Josephson array at offset charge 1/2 on the trellis lattice: moment bootstrap

On the infinite trellis lattice (the 3.3.3.4.4 tiling, of ladders joined by zigzag bonds), each site has a phase θ and an integer charge n = −i∂/∂θ. A site has 2 leg bonds, 1 rung bond and 2 zigzag bonds. With ν = n − 1/2 and θ_ij = θ_i − θ_j,
H = ½ Σ ν_i² − ½ Σ_leg cos θ_ij − ¼ Σ_rung cos θ_ij − ¼ Σ_zigzag cos θ_ij.
Bound the ground-state energy per site, e.

Bounds and proved ranges are rounded outwards (lower ends down, upper ends up). Gaps come from the rounded bounds.

A first lower bound is an uncertainty relation. Let C + iS = ½ Σ_leg exp i(θ − θ_j) + ¼ exp i(θ − θ_rung) + ¼ Σ_zigzag exp i(θ − θ_j) around a site, so that C² + S² ≤ 49/16. For A = ν − i(1/2)S, A†A ≥ 0 reads ν² ≥ ½C − ¼S². A site's energy is at least ½ν² − ½C ≥ (1/8)C² − ¼C − 49/128, so e ≥ −65/128. Using instead ν² ≥ 1/4 and C ≤ 7/4 gives −3/4.

Trial states give the upper bounds −0.267 from a mean-field product with ⟨n⟩ = 0.50 and |⟨exp iθ⟩| = 0.76; −0.277 from a product of clusters of 4 sites.

The bootstrap works with the moments of a large periodic lattice's ground state, which stays a ground state when averaged over the space group, complex conjugation, the global phase and (θ, ν) → (−θ, −ν). Let 1 be a neighbour of site 0 across a leg bond, 2 be a neighbour across a rung bond and 3 be a neighbour across a zigzag bond, with a prime for another such neighbour, and average over the choices. Products are Weyl-ordered. Then
e = ½⟨ν²⟩ − ½⟨cos(θ₀ − θ₁)⟩ − (1/8)⟨cos(θ₀ − θ₂)⟩ − ¼⟨cos(θ₀ − θ₃)⟩.
Minimizing this under constraints that the ground state obeys gives a lower bound. For any operators O, the matrix ⟨O†O′⟩ is positive (positivity), and ⟨[H, O]⟩ = 0 (stationarity). As no O can lower the energy, the matrix G(O, O′) = ½⟨O†[H, O′] + O′†[H, O]⟩ is positive too (stability). For example,
⟨[H, ν₀ exp i(θ₀ − θ₁)]⟩ = −1/4 − ¼⟨cos(θ₁ − θ₁′)⟩ − (1/8)⟨cos(θ₁ − θ₂)⟩ − ¼⟨cos(θ₁ − θ₃)⟩ − ⟨ν₀ν₁ cos(θ₀ − θ₁)⟩ + ⟨ν₀² cos(θ₀ − θ₁)⟩ + ¼⟨cos(2θ₀ − 2θ₁)⟩ + ¼⟨cos(2θ₀ − θ₁ − θ₁′)⟩ + (1/8)⟨cos(2θ₀ − θ₁ − θ₂)⟩ + ¼⟨cos(2θ₀ − θ₁ − θ₃)⟩ = 0
⟨[H, ν₀ exp i(θ₀ − θ₂)]⟩ = −1/8 − ½⟨cos(θ₁ − θ₂)⟩ − ¼⟨cos(θ₂ − θ₃)⟩ − ⟨ν₀ν₂ cos(θ₀ − θ₂)⟩ + ⟨ν₀² cos(θ₀ − θ₂)⟩ + (1/8)⟨cos(2θ₀ − 2θ₂)⟩ + ½⟨cos(2θ₀ − θ₁ − θ₂)⟩ + ¼⟨cos(2θ₀ − θ₂ − θ₃)⟩ = 0
G(ν, ν) = ½⟨cos(θ₀ − θ₁)⟩ + (1/8)⟨cos(θ₀ − θ₂)⟩ + ¼⟨cos(θ₀ − θ₃)⟩
G(exp(iθ), exp(iθ)) = 1/2
G(ν exp(iθ), ν exp(iθ)) = 1/8 + (3/2)⟨ν²⟩ + ½⟨cos(θ₀ − θ₁)⟩ + (1/8)⟨cos(θ₀ − θ₂)⟩ + ¼⟨cos(θ₀ − θ₃)⟩
G(exp(iθ), ν exp(iθ)) = 1/4 + ⟨ν²⟩

The first rung is positivity for the operators 1, ν₀, and ν_j and exp ±iθ_0j for the 5 neighbours j of site 0. Later rungs add stationarity and stability, which grow with the moments in use, and these groups of operators (not counting any that the first rung has):
phases (16 operators): exp iθ within two steps
far (44 operators): ν and exp iθ_ij on bonds with an end within one step
two-step (40 operators): exp iθ_ik for two-step paths ijk that contain site 0
doubles (70 operators): exp 2iθ_ij on bonds at site 0, and exp ±i(θ_ji + θ_jk) for paths ijk that contain site 0
kicks (32 operators): exp iθ_i times 1, ν_i, ν_j or exp iθ_ij on the same bonds
currents (20 operators): ν_i exp ±iθ_ij there
integers: ⟨O†N(N − 1)O′⟩ is positive for phase factors O, as N = n₀ or n₀ + n_j is a whole number
Each dual certificate is checked in interval arithmetic. Its residual is controlled by a priori bounds from ⟨ν²⟩ ≤ 2.1, which holds because e is at most the energy of n = 0.

Each row keeps the earlier constraints. Where there was a choice, the first column shows the gap that each candidate would leave, and the best was taken. Gaps to −0.277 are relative to the best trial state's gain over the state n = 0, which is 1/8 + 0.277 = 0.402.
gap if added | added | moments | largest matrix | e ≥ | gap | seconds (other candidates excluded)
– | first rung | 24 | 17 | −0.409 | 33% | 0.02
phases 33%, far 29%, two-step 27%, doubles 20%, kicks 19%, currents 19%, integers 33%, stationarity 33%, stability 33% | kicks | 88 | 32 | −0.352 | 19% | 0.03
phases 17%, far 17%, two-step 18%, doubles 19%, currents 19%, integers 19%, stationarity 18%, stability 18% | far | 193 | 61 | −0.344 | 17% | 0.2
phases 16%, two-step 16%, doubles 16%, currents 15%, integers 17%, stationarity 16%, stability 16% | currents | 251 | 81 | −0.337 | 15% | 0.2
phases 15%, two-step 14%, doubles 12%, integers 14%, stationarity 13%, stability 13% | doubles | 931 | 151 | −0.326 | 12% | 2
phases 12%, two-step 12%, integers 12%, stationarity 12%, stability 11% | stability | 2076 | 151 | −0.321 | 11% | 11
phases 11%, two-step 11%, integers 11%, stationarity 11% | stationarity | 2076 | 151 | −0.320 | 11% | 16
phases 11%, two-step 10%, integers 11% | two-step | 2518 | 185 | −0.319 | 10% | 16
phases 10%, integers 10% | integers | 2934 | 185 | −0.319 | 10% | 30
– | phases | 2973 | 185 | −0.319 | 10% | 34
The last rung has 183 stationarity equations. Its gap is 12% without far, 12% without currents, 12% without doubles, 11% without stability, 11% without stationarity, 11% without two-step and still 10% without any one of integers, kicks or phases.

Some optimal moments of the first and last rungs follow. They are uncertified, and quantities at an optimum use their unrounded values. Extremizing a moment on the last rung, with the energy held below the best trial state's, proves a range for it. A dash marks a first-rung moment that isn't in e, or a range that wasn't calculated.
moment | first rung | last rung | proved range
⟨ν²⟩ | 0.34 | 0.48 | 0.41 to 0.59
⟨cos(θ₀ − θ₁)⟩ | 0.67 | 0.65 | 0.54 to 0.68
⟨cos(θ₀ − θ₂)⟩ | 0.66 | 0.62 | 0.22 to 0.67
⟨cos(θ₀ − θ₃)⟩ | 0.645 | 0.628 | –
⟨ν₀ν₁⟩ | – | −0.093 | –
⟨cos(2θ₀ − 2θ₁)⟩ | – | 0.180 | –
At the last optimum, G(exp(iθ), ν exp(iθ))² ≤ G(exp(iθ), exp(iθ)) G(ν exp(iθ), ν exp(iθ)) reads 0.728² ≤ 0.500 × 1.40. In all, −0.319 ≤ e ≤ −0.277. Fitted to the last rung's moments, the operator A ≈ ν₀ − 0.39i Σ_leg sin θ_0j − 0.26i Σ_rung sin θ_0j − 0.28i Σ_zigzag sin θ_0j + 0.058i Σ_leg sin 2θ_0j + 0.024i Σ_rung sin 2θ_0j + 0.055i Σ_zigzag sin 2θ_0j has ⟨A†A⟩ = 0.016 before rounding, against 0.48 for its first term alone, so its square is a nearly tight constraint.

With kicks, far, currents, doubles and stability added, at other Josephson couplings:
factor | e ≥ | trial state's e | ⟨ν²⟩
1/4 | −0.016 | 0.055 | 0.007 to 0.33
1/2 | −0.084 | −0.040 | 0.03 to 0.43
2 | −0.929 | −0.889 | 0.59 to 0.85
4 | −2.307 | −2.220 | 0.95 to 1.21